⁴⁶V in Elliott's model with spin–orbit coupling: Casimir bounds

⁴⁶V is modelled as three protons and three neutrons in the pf shell, a finite basis of ten oscillator orbitals, outside ⁴⁰Ca. In MeV,
H = −0.02 Q·Q − 0.5 Σl·s,
where Q = Σ √(16π/5) r²Y₂ is Elliott's quadrupole operator within the shell (oscillator length 1), and Σl·s is the spin–orbit coupling. Bound the ground-state energy E.

Bounds are rounded outwards (lower ones down, upper ones up). Gaps come from the printed numbers.

E is at least the sum of the terms' separate minima, which group theory bounds. Q·Q = 4C − 3L(L + 1) ≤ 4C, with the SU(3) Casimir C = λ² + μ² + λμ + 3λ + 3μ. The orbital symmetry is a Young diagram of 6 boxes, with at most four columns (for the four spin–isospin states). Its greatest C comes from giving its rows to orbitals (n_z, n_x, n_y) in an extreme order, with λ = Σ(n_z − n_x) and μ = Σ(n_x − n_y). For [4 2],
4·(3,0,0) + 2·(2,1,0) = (16, 2, 0), so (λ, μ) = (14, 2) and C = 276.
The best eight of the nine diagrams are:
diagram | quanta | (λ, μ) | C | −0.08 C
[4 2] | (16, 2, 0) | (14, 2) | 276 | −22.08
[4 1 1] | 4·(3,0,0) + (2,1,0) + (2,0,1) = (16, 1, 1) | (15, 0) | 270 | −21.6
[3 3] | 3·(3,0,0) + 3·(2,1,0) = (15, 3, 0) | (12, 3) | 234 | −18.72
[3 2 1] | 3·(3,0,0) + 2·(2,1,0) + (2,0,1) = (15, 2, 1) | (13, 1) | 225 | −18
[3 1 1 1] | 3·(3,0,0) + (2,1,0) + (2,0,1) + (1,2,0) = (14, 3, 1) | (11, 2) | 186 | −14.88
[2 2 2] | 2·(3,0,0) + 2·(2,1,0) + 2·(2,0,1) = (14, 2, 2) | (12, 0) | 180 | −14.4
[2 2 1 1] | 2·(3,0,0) + 2·(2,1,0) + (2,0,1) + (1,2,0) = (13, 4, 1) | (9, 3) | 153 | −12.24
[2 1 1 1 1] | 2·(3,0,0) + (2,1,0) + (2,0,1) + (1,2,0) + (1,1,1) = (12, 4, 2) | (8, 2) | 114 | −9.12

Next, l·s is 3/2 in f7/2, 1/2 in p3/2, −1 in p1/2 and −2 in f5/2. Filling in that order with protons and with neutrons, Σl·s ≤ 2·[3·(3/2)] = 9. Together, E ≥ −22.08 − 0.5·9 = −26.58 MeV.

The density-matrix conditions DQG (⟨O†O⟩ ≥ 0 for O quadratic in the nucleon operators) and T1, T2 (⟨O†O + OO†⟩ ≥ 0 for cubic O) treat the terms together. The caps Q·Q ≤ 1104 and Σl·s ≤ 9 can be added to them. Gaps to the best upper bound are shares of the quadrupole energy's cap, 22.08 MeV, and the relaxations' means are uncertified.
method | bound | gap | ⟨Q·Q⟩ | ⟨Σl·s⟩ | time
separate minima | ≥ −26.58 | 16% | – | – | –
DQG | ≥ −25.48 | 11% | 1209.16 | 2.58 | 0.2 s
DQG, caps | ≥ −24.64 | 7.6% | 1104.00 | 5.12 | 0.2 s
DQG, T1, T2 | ≥ −24.60 | 7.4% | 1172.74 | 2.28 | 26 s
DQG, T1, T2, caps | ≥ −24.19 | 5.6% | 1104.00 | 4.21 | 27 s
Hartree–Fock | ≤ −21.23 | – | 977.74 | 3.37 | 0.5 s
diagonalization | ≤ −22.96 | – | 1069.42 | 3.15 | 18 s

The DQG optimum exceeds Q·Q's cap by 105.16. Adding one cap alone raises its bound to −24.64 for Q·Q, and the other changes nothing to these digits. With T1 and T2, the optimum exceeds Q·Q's cap by 68.74. In the best trial state, the terms fall short of their caps by 0.02·(1104 − 1069.42) ≈ 0.69 MeV (Q·Q) and 0.5·(9 − 3.15) ≈ 2.93 MeV (Σl·s). In all, −24.19 ≤ E ≤ −22.96 MeV, with the lower bound from the row for DQG, T1, T2 and caps, whose own certificate isn't printed. Since no other term can pass its cap, the ground state has ⟨Q·Q⟩ ≥ (22.96 − 0.5·9)/0.02 ≥ 923.